Certified bond orders and spin densities of a wheel with 8 spokes in the attractive Hubbard model

The nine sites have one orbital each, and the 16 bonds are 1–2–…–9, 1–8, 1–9, 2–9, 3–9, 4–9, 5–9, 6–9 and 7–9. The Hamiltonian is H = −t Σ hᵢⱼ + U Σ nᵢ↑nᵢ↓, where hᵢⱼ = Σσ (c†ᵢσ cⱼσ + h.c.) hops along a bond. Here t = −1 and U = −2, so energies are in units of |t|.

Consider the lowest state of this finite lattice model with nine electrons and total spin S = Sᶻ = 1/2, or the equal mixture if there are several. We bound its expectation values of nine local operators X, such as h₁₉, Sᶻ₁, n₁↑n₁↓ and S₁·S₂. A bond's order is ⟨hᵢⱼ⟩/2.

Bounds are rounded outwards (lower ones down, upper ones up). Ratios and percentages come from the printed numbers.

The one-electron levels are −2 (twice), −1.414 (twice), 0 (twice), 1.414 (twice) and 4, so nine free electrons leave an open shell, with one in the two orbitals at 0. A Lanczos vector of spin 1/2 over 15,876 determinants shows that the lowest doublet has ⟨H⟩ ≤ −18.6442, against −18.2312 for the best determinant found, a correlation energy of 0.4130. So that doublet's ⟨X⟩ lies between the least and greatest values over all moments that obey its ceiling on ⟨H⟩, make ⟨A†B⟩ a positive semidefinite matrix, and have ⟨A†Z⟩ = 0 for Z = Σnᵢ − 9 and the total Sᶻ − 1/2 and S⁺. They are also invariant under the 16 permutations of the sites that preserve H. A and B run over 1, cᵢσ, nᵢ, nᵢ↑nᵢ↓, cᵢ↑cᵢ↓ and the spins Sᵢ and the families below, together with adjoints, spin-rotated images and i ↔ j.

level | added | moments | ⟨H⟩ ≥ | room under the ceiling | room/correlation energy | seconds for all X
1 | nᵢ↓cᵢ↑ on the 9 sites | 81 | −19.2752 | 0.6310 | 153% | 0.9
2 | c†ⱼ↓cᵢ↑cᵢ↓ on the 16 bonds | 210 | −19.2192 | 0.5750 | 139% | 3.3
3 | nᵢcⱼ↑ on the 16 bonds; c†c and cc on all 36 pairs (the D, Q and G conditions); Sᶻᵢcⱼ↑ + S⁻ᵢcⱼ↓ on the 16 bonds | 918 | −18.7823 | 0.1381 | 33% | 92
4 | stationarity conditions, ⟨[H, A†B]⟩ = 0, true of any eigenstate, for A and B of the form cᵢ↑ or nᵢ↓cᵢ↑ | 918 | −18.7754 | 0.1312 | 32% | 97

Each end of each interval on ⟨X⟩ has its own verified certificate.

X | level 1 | level 2 | level 3 | level 4 | symmetry-averaged trial state
h₁₂ | [−1.13, −0.78] | [−1.12, −0.80] | [−1.063, −0.903] | [−1.023, −0.960] | −1.006
h₁₉ | [−0.71, −0.43] | [−0.71, −0.45] | [−0.690, −0.561] | [−0.646, −0.611] | −0.641
h₁₉ − h₁₂ | [0.08, 0.67] | [0.11, 0.65] | [0.230, 0.488] | [0.318, 0.400] | 0.365
Sᶻ₁ | [0.034, 0.084] | [0.036, 0.083] | [0.0522, 0.0676] | [0.0573, 0.0634] | 0.0613
Sᶻ₉ | [−0.17, 0.23] | [−0.17, 0.21] | [−0.041, 0.082] | [−0.007, 0.041] | 0.010
n₁↑n₁↓ | [0.249, 0.394] | [0.249, 0.386] | [0.258, 0.332] | [0.271, 0.305] | 0.279
n₉↑n₉↓ | [0.15, 0.80] | [0.18, 0.78] | [0.345, 0.641] | [0.443, 0.520] | 0.500
S₁·S₂ | [−0.27, 0.20] | [−0.26, 0.20] | [−0.0943, −0.0430] | [−0.0859, −0.0569] | −0.0722
S₁·S₉ | [−0.085, −0.001] | [−0.081, −0.003] | [−0.0497, −0.0198] | [−0.0397, −0.0302] | −0.0346

Level 1 proves that ⟨h₁₉⟩ > ⟨h₁₂⟩. Subtracting level 4's intervals of h₁₉ and h₁₂ would give [0.314, 0.412], 1.20 times as wide as bounding the difference itself. Stationarity narrows the intervals by 43% for S₁·S₂ up to 74% for n₉↑n₉↓.

A worse trial state raises the ceiling. At level 3 the interval for h₁₂ then grows like this:

ceiling raised by | room | interval | width/√room
0 | 0.1381 | [−1.063, −0.903] | 0.43
0.1 | 0.2381 | [−1.082, −0.871] | 0.43
0.4 | 0.5381 | [−1.118, −0.796] | 0.44
2 | 2.1381 | [−1.189, −0.519] | 0.46

From the first row to the third, the width goes as the room to the power 0.51, near the ½ expected if the least energy at fixed ⟨X⟩ is quadratic in ⟨X⟩.